Confining the equilibrium size of ³Σg⁺ in two electrons on two charges 3/2

Two electrons move in the continuum around fixed point charges: X(1) and X(2) are a distance R apart. In atomic units Ĥ = h₁ + h₂ + 1/r₁₂ + C/R, with h = −∇²/2 − (3/2)/r_X(1) − (3/2)/r_X(2). Here C/R is the centres' exact repulsion, so C is 2.25. The point group is D∞h, of whose rotations about the z axis only multiples of 45° are used to sort the states. E(R) is the lowest level in ³Σg⁺ (totally symmetric). Where is its minimum?

Bounds are rounded outwards (lower ones down, upper ones up), and each chord's constant term comes from its rounded slope. Gaps and the percentage come from the printed numbers, and the gaps are rounded up.

At each size, h is replaced by certified lower bounds on its levels, and 1/r₁₂ by the smaller (Q r₁₂ Q)⁻¹ on a set Q of orbital pairs. That is Bazley's lower bound on E, and it also gives a ρ below the next level. A normalized ψ of K correlated Gaussians gives the upper bound λ, with residual r = (Ĥ − λ)ψ. For a shift c that makes Ĥ + c positive, (Ĥ − E)(Ĥ − ρ)/(Ĥ + c) ≥ 0. This weighted form of Temple's inequality puts E within the gap μ(ρ + c)/(ρ − λ) of λ, for a certified μ ≥ ⟨r|(Ĥ + c)⁻¹|r⟩, rounded up far enough to cover the rounding of λ. An uncertified scan with a small basis locates the well and guides the choice of sizes. At R = 2.11, where ρ = −1.195 and c = 6.334:

K | λ | weighted gap
8 | −1.3288 | 0.00574·5.139/0.1338 ≤ 0.2205
16 | −1.3315 | 0.00134·5.139/0.1365 ≤ 0.0505
32 | −1.33219 | 0.000140·5.139/0.13719 ≤ 0.00525
64 | −1.332254 | 1.16×10⁻⁵·5.139/0.137254 ≤ 0.000435
128 | −1.3322588 | 1.29×10⁻⁶·5.139/0.1372588 ≤ 0.0000483
256 | −1.33225929 | 2.13×10⁻⁷·5.139/0.13725929 ≤ 0.00000798

The well's lowest upper bound is U = −1.33225929, at R = 2.11. Other sizes, each with its own c, can do with fewer Gaussians where they lie well above that:

R | Bazley | ρ | K | λ | weighted gap | best lower bound L | seconds
0.7 | −0.5215 | −0.230 | 8 | −0.5177 | 0.00252·7.556/0.2877 ≤ 0.0662 | −0.5215 | 11
1.4 | −1.2697 | −1.057 | 8 | −1.2652 | 0.00327·5.536/0.2082 ≤ 0.0870 | −1.2697 | 8.0
1.8 | −1.3267 | −1.156 | 64 | −1.324614 | 9.52×10⁻⁶·5.194/0.168614 ≤ 0.000294 | −1.324908 | 13
1.97 | −1.3330 | −1.179 | 128 | −1.3309327 | 1.23×10⁻⁶·5.079/0.1519327 ≤ 0.0000412 | −1.3309739 | 23
2.05 | −1.3340 | −1.189 | 256 | −1.33201725 | 2.53×10⁻⁷·5.114/0.14301725 ≤ 0.00000905 | −1.33202630 | 44
2.084 | −1.3349 | −1.193 | 256 | −1.33220738 | 2.38×10⁻⁷·5.128/0.13920738 ≤ 0.00000877 | −1.33221615 | 45
2.098 | −1.3350 | −1.194 | 256 | −1.33224486 | 2.42×10⁻⁷·5.134/0.13824486 ≤ 0.00000899 | −1.33225385 | 54
2.11 | −1.3350 | −1.195 | 256 | −1.33225929 | 2.13×10⁻⁷·5.139/0.13725929 ≤ 0.00000798 | −1.33226727 | 54
2.132 | −1.3348 | −1.198 | 256 | −1.3322454 | 2.86×10⁻⁷·5.147/0.1342454 ≤ 0.0000110 | −1.3322564 | 42
2.145 | −1.3348 | −1.200 | 256 | −1.3322140 | 3.15×10⁻⁷·5.152/0.1322140 ≤ 0.0000123 | −1.3322263 | 48
2.175 | −1.3347 | −1.202 | 256 | −1.3320805 | 2.76×10⁻⁷·5.164/0.1300805 ≤ 0.0000110 | −1.3320915 | 49
2.24 | −1.3345 | −1.209 | 128 | −1.3315338 | 1.54×10⁻⁶·4.987/0.1225338 ≤ 0.0000627 | −1.3315965 | 23
2.38 | −1.3319 | −1.221 | 128 | −1.3294702 | 1.40×10⁻⁶·5.034/0.1084702 ≤ 0.0000650 | −1.3295352 | 22
2.65 | −1.3262 | −1.245 | 64 | −1.323869 | 1.44×10⁻⁵·5.106/0.078869 ≤ 0.000933 | −1.324802 | 16
3.1 | −1.3178 | −1.280 | 128 | −1.315591 | 1.49×10⁻⁶·4.995/0.035591 ≤ 0.000210 | −1.315801 | 18
3.2 | −1.3159 | −1.287 | 32 | −1.3143 | 0.000197·5.01/0.0273 ≤ 0.0362 | −1.3159 | 10
3.5 | −1.3144 | −1.309 | 256 | −1.313100 | 2.37×10⁻⁷·5.049/0.004100 ≤ 0.000292 | −1.313392 | 46
3.7 | −1.3216 | −1.314 | 256 | −1.31700 | 1.90×10⁻⁶·5.078/0.00300 ≤ 0.00322 | −1.32022 | 46
4 | −1.3385 | −1.317 | 256 | −1.333520 | 1.67×10⁻⁶·5.121/0.016520 ≤ 0.000518 | −1.334038 | 56
5.2 | −1.3791 | −1.336 | 256 | −1.376051 | 1.07×10⁻⁶·5.232/0.040051 ≤ 0.000140 | −1.376191 | 39

Scaling lengths by R turns R²Ĥ into a kinetic energy plus R times a fixed potential, so R²E is concave and lies above its chords. Between sizes a and b, R²(E − U) is therefore at least its own chord less |U|(R − a)(b − R). Give each size with L > U the reach w = R√((L − U)/|U|), rounded down. By Cauchy–Schwarz, E stays above U between two sizes whose reaches add up to more than the step between them:

R | L − U | w | w + next w, against the step
0.7 | 0.81075929 | 0.546 | 0.849 > 0.7
1.4 | 0.06255929 | 0.303 | 0.436 > 0.4
1.8 | 0.00735129 | 0.133 | 0.1941 > 0.17
1.97 | 0.00128539 | 0.0611 | 0.0882 > 0.08
2.05 | 0.00023299 | 0.0271 | 0.0389 > 0.034
2.084 | 0.00004314 | 0.0118 | 0.01603 > 0.014
2.098 | 0.00000544 | 0.00423 | —
2.11 | −0.00000798 | no reach | —
2.132 | 0.00000289 | 0.00314 | 0.01374 > 0.013
2.145 | 0.00003299 | 0.0106 | 0.035 > 0.03
2.175 | 0.00016779 | 0.0244 | 0.0743 > 0.065
2.24 | 0.00066279 | 0.0499 | 0.1569 > 0.14
2.38 | 0.00272409 | 0.107 | 0.305 > 0.27
2.65 | 0.00745729 | 0.198 | 0.542 > 0.45
3.1 | 0.01645829 | 0.344 | 0.698 > 0.1
3.2 | 0.01635929 | 0.354 | 0.77 > 0.3
3.5 | 0.01886729 | 0.416 | 0.767 > 0.2
3.7 | 0.01203929 | 0.351 | —
4 | −0.00177871 | no reach | —
5.2 | −0.04393171 | no reach | —

For small R, uniting the centres and dropping the electrons' repulsion (1s 2s, charge 3) gives E ≥ −5.625 + 2.25/R, which is at least −1.13 up to R = 0.5. Its reach there is 0.194, and 0.74 > 0.2 joins it to R = 0.7. Over R ≤ 3.7, then, E is lowest between R = 2.098 and 2.132 (±0.80%), which proves a local minimum. The chords there, rounded down to R²E ≥ 5.90804051 − 5.61110314R and 5.98849221 − 5.64923191R, keep E above −1.3322725 and −1.3322979, so that minimum is in [−1.3322979, −1.33225929]. E is at least −1.313392 at R = 3.5 and down to −1.376051 or less at 5.2, so a barrier separates the well from the latter size. Scaling a trial function of kinetic energy T from its own size a gives E(R) ≤ T(a/R)² + (λ − T)(a/R). That is weakest between R = 3.2 and 3.5, where T = 1.2829 and 1.3201, and keeps E below −1.310 all the way. So the barrier is between 0.01886729 and 0.0222979 high. The minimum is at least 0.9177021 above separated centres with one 1s electron on a charge 3/2 and one 1s electron on another charge 3/2 (−9/8 − 9/8 = −2.25). Bazley's bounds alone first exceed U at R = 1.8 and 2.38, going outwards.